Is there a gap in a qubit chain with the move 0100 ↔ 1000?

Each site of an infinite chain has the states |0⟩, |1⟩, and H = Σhᵢ, where hᵢ acts on 4 consecutive sites as P₁ + P₂, with orthogonal projectors on
P₁: |0100⟩ − 3|1000⟩
P₂: the span of |1010⟩, |1100⟩
Bound Δ, the infimum of the positive spectrum over all finite defects and domain walls between zero-energy states.

All bounds are rounded outwards (lower ones down, upper ones up). The percentage width comes from the printed bounds.

The moves conserve the count N(1). Up to period 3, the repeating patterns on which no term acts are 0, 1 and 011.

Upper bounds. H maps a finite defect in such patterns only to other shapes and positions of it, and any positive level among these is at least Δ (z is the Bloch phase per step, tried at ±1). A search of hundreds of defects for low levels gave these examples:
- …111 010100 111… and …111 011000 111… form a closed class, which stays in place. On it 10H = [[21,−3], [−3,19]]. Here the lowest level is (20 − √10)/10 ≤ 1.684.
- …111 000 111… and …111 0100 111… form a closed class, which stays in place. On it 10H = [[19,−3], [−3,11]]. Here the lowest level is 1.
- …000 1 000… only hops, in steps of 1. On it 10H = 10 − 3z − 3z⁻¹. At z = 1 this is 2/5.
- …000 100100 111… reaches more than 1000 shapes. Keeping 3, 10, 40, 200, 1000 of them, always adding the narrowest neighbour (widths up to 6, 8, 12, 23, 48), and minimizing ⟨H²⟩/⟨H⟩, which ignores zero modes, gives Δ ≤ 0.733, 0.0672, 0.0465325, 0.0465274, 0.0465274.

On 5 sites, h₁+h₂ splits the strings on which it acts into connected classes:
00100 01000 10000: [[1,−3,0], [−3,10,−3], [0,−3,9]]/10, eigenvalues 0, 7/10, 13/10
01001 10001: [[1,−3], [−3,9]]/10, eigenvalues 0, 1
01010 (and 5 more with this spectrum): 1
10100 11000: [[11,−3], [−3,19]]/10, eigenvalues 1, 2

On 7 sites, h₁+h₂+h₃+h₄ has these lowest classes:
0000100 0001000 0010000 0100000 1000000: [[1,−3,0,0,0], [−3,10,−3,0,0], [0,−3,10,−3,0], [0,0,−3,10,−3], [0,0,0,−3,9]]/10, characteristic polynomial x(100x² − 170x + 61)(100x² − 230x + 121), eigenvalues 0, (17 − 3√5)/20, (23 − 3√5)/20, (17 + 3√5)/20, (23 + 3√5)/20
0001001 0010001 0100001 1000001: [[1,−3,0,0], [−3,10,−3,0], [0,−3,10,−3], [0,0,−3,9]]/10, characteristic polynomial x(x − 1)(50x² − 100x + 41), eigenvalues 0, (10 − 3√2)/10, 1, (10 + 3√2)/10
0001010 (and 31 more with this spectrum): 1
0010010 0100010 1000010 (and 1 more with this spectrum): [[1,−3,0], [−3,10,−3], [0,−3,9]]/10, eigenvalues 0, 7/10, 13/10
0010100 0011000 (and 6 more with this spectrum): [[11,−3], [−3,19]]/10, eigenvalues 1, 2
0100100 0101000 0110000 1000100 1001000 1010000 1100000: [[2,−3,0,−3,0,0,0], [−3,20,−3,0,0,0,0], [0,−3,19,0,0,0,0], [−3,0,0,10,−3,0,0], [0,0,0,−3,10,−3,0], [0,0,0,0,−3,20,−3], [0,0,0,0,0,−3,19]]/10, eigenvalues 0.0473, 0.718, 1.28, 1.67, …
1001001 1010001 1100001: [[1,−3,0], [−3,20,−3], [0,−3,19]]/10, characteristic polynomial 100x³ − 400x² + 401x − 20, eigenvalues 0.0526, 1.67, 2.28

Lower bounds. Let εₘ be the least nonzero level of m consecutive terms with open ends. Terms more than 3 apart commute, so their products are ≥ 0, and ‖h‖ ≤ 1. Squaring the block and adding its translates, as Knabe did, then gives Δ ≥ (mεₘ − 3²)/(m − 3), which no length below makes positive. More flexibly, a semidefinite program makes Σᵢⱼhᵢhⱼ/(m − |i − j|) − γΣhᵢ/m + Y⊗1 − 1⊗Y ≥ 0 on the block, where Y acts on the excited states of m − 1 terms, within each class of strings that they connect. Over all translates Y cancels and only distant products are missing, so H² ≥ γH and Δ ≥ γ.
m | largest matrix | εₘ ≥ | in the class of | unknowns in Y | γ | seconds
4 | 7 | 0.0472 | 0100100 | 41 | fails (≈ −0.086) | 0.06
5 | 12 | 0.0466 | 00100100 | 124 | fails (≈ −0.083) | 0.1
6 | 18 | 0.0465 | 000100100 | 350 | 0.0465272 | 2
7 | 30 | 0.0465 | 0000100100 | – | not run | 0.1
8 | 55 | 0.0465 | 00000100100 | – | not run | 0.2
9 | 88 | 0.0465 | 000000100100 | – | not run | 0.4

What mattered at m = 6. Each version of that inequality is limited by a worst block state (uncertified), whose products at distance 0, 1, … add up to about the best γ, in units of its energy. With Y = 0 it has ≈0, <1, 2, 46, 2, 50% of its energy on successive terms, whereas Y forces equal shares.
version | % of its energy in the leading parts of h | products by distance | γ
Y = 0 | P₁: 54, P₂: 46 | 1.000, −0.029, −1.365, −0.037, ≈0, ≈0 | none
no products beyond distance 3 | P₁: 53, P₂: 47 | 1.0000, −0.0224, −0.9163, −0.0150 | 0.04632
full | P₁: 53, P₂: 47 | 1.0000, −0.0247, −0.9166, −0.0121, ≈0, ≈0 | 0.0465272

So 0.0465272 ≤ Δ ≤ 0.0465274, a width of under 0.001% of the upper bound.